15 spin-polarized electrons on Haldane's sphere at 2l = 22 with Coulomb repulsion in the n = 1 level

N = 15 spin-polarized electrons share the 23 orbitals of one Landau level on a sphere, a finite shell with l = 11. That is the value 2l = (5/3) N − 3 of the Read–Rezayi ν = 3/5 state. With n_m the number of pairs of angular momentum 2l − m (m odd), and Haldane's pseudopotentials V_m as coefficients,
H = 0.4689 n₁ + 0.3683 n₃ + 0.2776 n₅ + 0.2373 n₇ + 0.2136 n₉ + 0.1981 n₁₁ + 0.1874 n₁₃ + 0.1799 n₁₅ + 0.1748 n₁₇ + 0.1714 n₁₉ + 0.1697 n₂₁.
These are the rounded values for 1/r (in units of e²/εℓ) in the n = 1 Landau level, with r the chord in magnetic lengths ℓ and radius √10. There is no neutralizing background. Bound the ground-state energy E.

Bounds are rounded outwards (lower ones down, upper ones up), and the certificate's constant down. Gaps come from the printed numbers.

The 11 numbers n_m ≥ 0 sum to 105. Spread evenly over the pair states they give 29.804, the mean energy of all 490,314 states. The occupations 01111110000011111111100 of the L_z orbitals give E ≤ 29.226. An unrestricted determinant (0.4 s) gives E ≤ 29.165. The best vector in 12,346 occupation states (3 s) gives E ≤ 29.047. Gaps to the best upper bound are given as shares of the 0.757 gained below that mean.

Minimizing ⟨H⟩ over mean n_m, under conditions that every state obeys, bounds E from below. The rank-k density multipole has the square G_k = 15 + 2 Σ R_k(m) n_m ≥ 0, where the 6j symbol in R_k(m) = 23(−1)^m{11 11 22−m; 11 11 k} makes it a polynomial in x = (22 − m)(23 − m)/264 − 1: R₁ = x, R₂ = (264 x² + x − 88)/175. The eight holes form h_m = n_m − (7/23) w_m ≥ 0 pairs in a channel of w_m states, so n₁ ≥ 301/23, n₃ ≥ 273/23, n₅ ≥ 245/23 and so on.
With G₁ alone, the minimum 25.246 has n₅ = 90/11 and n₇ ≈ 96.82, where R₁ ≈ 0.159, −0.091 and G₁ = 0. Dually, with rounded multipliers, every V_m ≥ 0.2519 + 0.1612 R₁, and Σ R_k n_m ≥ −7.5, so E ≥ 105·0.2519 − 7.5·0.1612 ≥ 25.240.
With G₁ and G₂ alone, the minimum 27.834 has n₁ ≈ 7.02, n₅ ≈ 73.36 and n₂₁ ≈ 24.62, where R₂ ≈ 0.350, −0.464, 0.977 and G₁ = G₂ = 0. Dually, again with rounded multipliers, every V_m ≥ 0.2858 + 0.2032 R₁ + 0.0875 R₂, so E ≥ 105·0.2858 − 7.5·0.2907 ≥ 27.828.
With G₁, …, G₃ alone, the minimum 28.600 has n₁ ≈ 15.93, n₅ ≈ 50.61, n₁₃ ≈ 21.77 and n₁₅ ≈ 16.69, where R₃ ≈ −0.054, −0.241, 0.281, −0.034 and G₁ = G₂ = G₃ = 0.
With G₁, …, G₆ alone, the minimum 28.613 has n₁ ≈ 16.21, n₅ ≈ 49.43, n₁₃ ≈ 34.33, n₁₅ ≈ 0.486 and n₂₁ ≈ 4.54, where R₆ ≈ −0.443, −0.107, 0.038, −0.369, 0.841 and G₁ = G₂ = G₃ = G₆ = 0.
Each row gives the bound, and the multipole that its minimum violates most, both from unrounded n_m.
conditions | E ≥ | gap | worst multipole | time
G_k, k ≤ 1 | 25.246 | 502% | G₂ = −88 | <1 ms
G_k, k ≤ 2 | 27.834 | 160% | G₇ = −75 | <1 ms
G_k, k ≤ 3 | 28.600 | 59% | G₇ = −35 | 1 ms
G_k, k ≤ 4 | 28.600 | 59% | G₇ = −35 | 1 ms
G_k, k ≤ 5 | 28.600 | 59% | G₇ = −35 | 1 ms
G_k, k ≤ 6 | 28.613 | 57% | G₇ = −54 | 2 ms
G_k, k ≤ 8 | 28.779 | 35% | G₁₃ = −8.7 | 2 ms
G_k, k ≤ 10 | 28.779 | 35% | G₁₃ = −8.7 | 3 ms
G_k, k ≤ 12 | 28.788 | 34% | G₁₃ = −8.3 | 5 ms
G_k, k ≤ 16 | 28.798 | 33% | G₁₇ = −2.9 | 7 ms
G_k, k ≤ 20 | 28.803 | 32% | all ≥ 0 | 7 ms
all G_k, holes | 28.878 | 22% | all ≥ 0 | 10 ms
Onsager's choice, subtracting the potential's own multipole expansion, gives 27.855 (gap 157%).

A rounded certificate for the full linear program subtracts
0.09676 G₁ + 0.04432 G₂ + 0.01144 G₃ + 0.00127 G₆ + 0.00091 G₇ + 0.00041 G₁₂ + 0.00123 G₁₃ + 0.00095 G₁₄ + 0.01562 h₃ + 0.00058 h₂₁
from H, leaving the constant −2.173418 and pair energies ≥ 0.295719. So E ≥ 105·0.295719 − 2.173418 ≥ 28.877. The best trial state's excess of 0.170 over that sits, by unrounded values, in h₃ (36%), G₃ (28%), G₂ (20%), G₆ (5%), G₇ (4%) and G₁₃ (3%), with the other 4% in smaller terms. The unrounded certificate, which isn't printed, proves the stronger 28.878.

For cubic O, O†O + OO† has no three-body part, so it constrains the n_m too. Its positivity for O = a†a†a† (T1: 29 blocks up to 4×4, 50 ms) leaves the bound as it is. Adding O = a†a†a (T2: 33 blocks up to 11×11, 0.2 s) gives 28.976 (gap 9.4%). In all, 28.976 ≤ E ≤ 29.047, with the lower bound from the run with T2, whose own certificate isn't printed.

The mean n_m for m ≤ 19 at each optimum, and the structure factor from all the unrounded n_m (uncertified):
m | x | spread evenly | linear program | + T1, T2 | best trial
1 | 0.75 | 17.85 | 14.36 | 15.11 | 14.46
3 | 0.44 | 16.19 | 11.87 | 13.04 | 15.79
5 | 0.16 | 14.53 | 25.52 | 19.45 | 16.86
7 | −0.09 | 12.87 | 11.60 | 14.83 | 14.25
9 | −0.31 | 11.21 | 9.49 | 11.40 | 11.24
11 | −0.50 | 9.55 | 7.01 | 8.47 | 9.17
13 | −0.66 | 7.89 | 7.96 | 6.53 | 7.69
15 | −0.79 | 6.23 | 7.90 | 5.61 | 6.23
17 | −0.89 | 4.57 | 4.88 | 4.96 | 4.76
19 | −0.95 | 2.91 | 3.49 | 3.78 | 3.17
G_k/15 for k = 1, …, 12, linear program: 0, 0, 0, 1.01, 1.17, 0, 0, 0.40, 0.88, 1.00, 0.62, 0.
+ T1, T2: 0.00, 0.05, 0.17, 1.14, 0.43, 0.28, 0.25, 0.46, 0.65, 0.65, 0.50, 0.34.
Best trial: 0.00, 0.05, 0.28, 0.75, 0.60, 0.45, 0.45, 0.49, 0.48, 0.45, 0.40, 0.34.

Adding ⟨H⟩ ≤ 29.047 and extremizing each quantity proves that every ground state has 13.08 ≤ ⟨n₁⟩ ≤ 16.69, 11.86 ≤ ⟨n₃⟩ ≤ 18.54, 5.98 ≤ ⟨G₄⟩ ≤ 19.37 and G₁ ≤ 0.732. As L(L + 1) = 132 G₁, its angular momentum is L ≤ 9, out of a possible 60.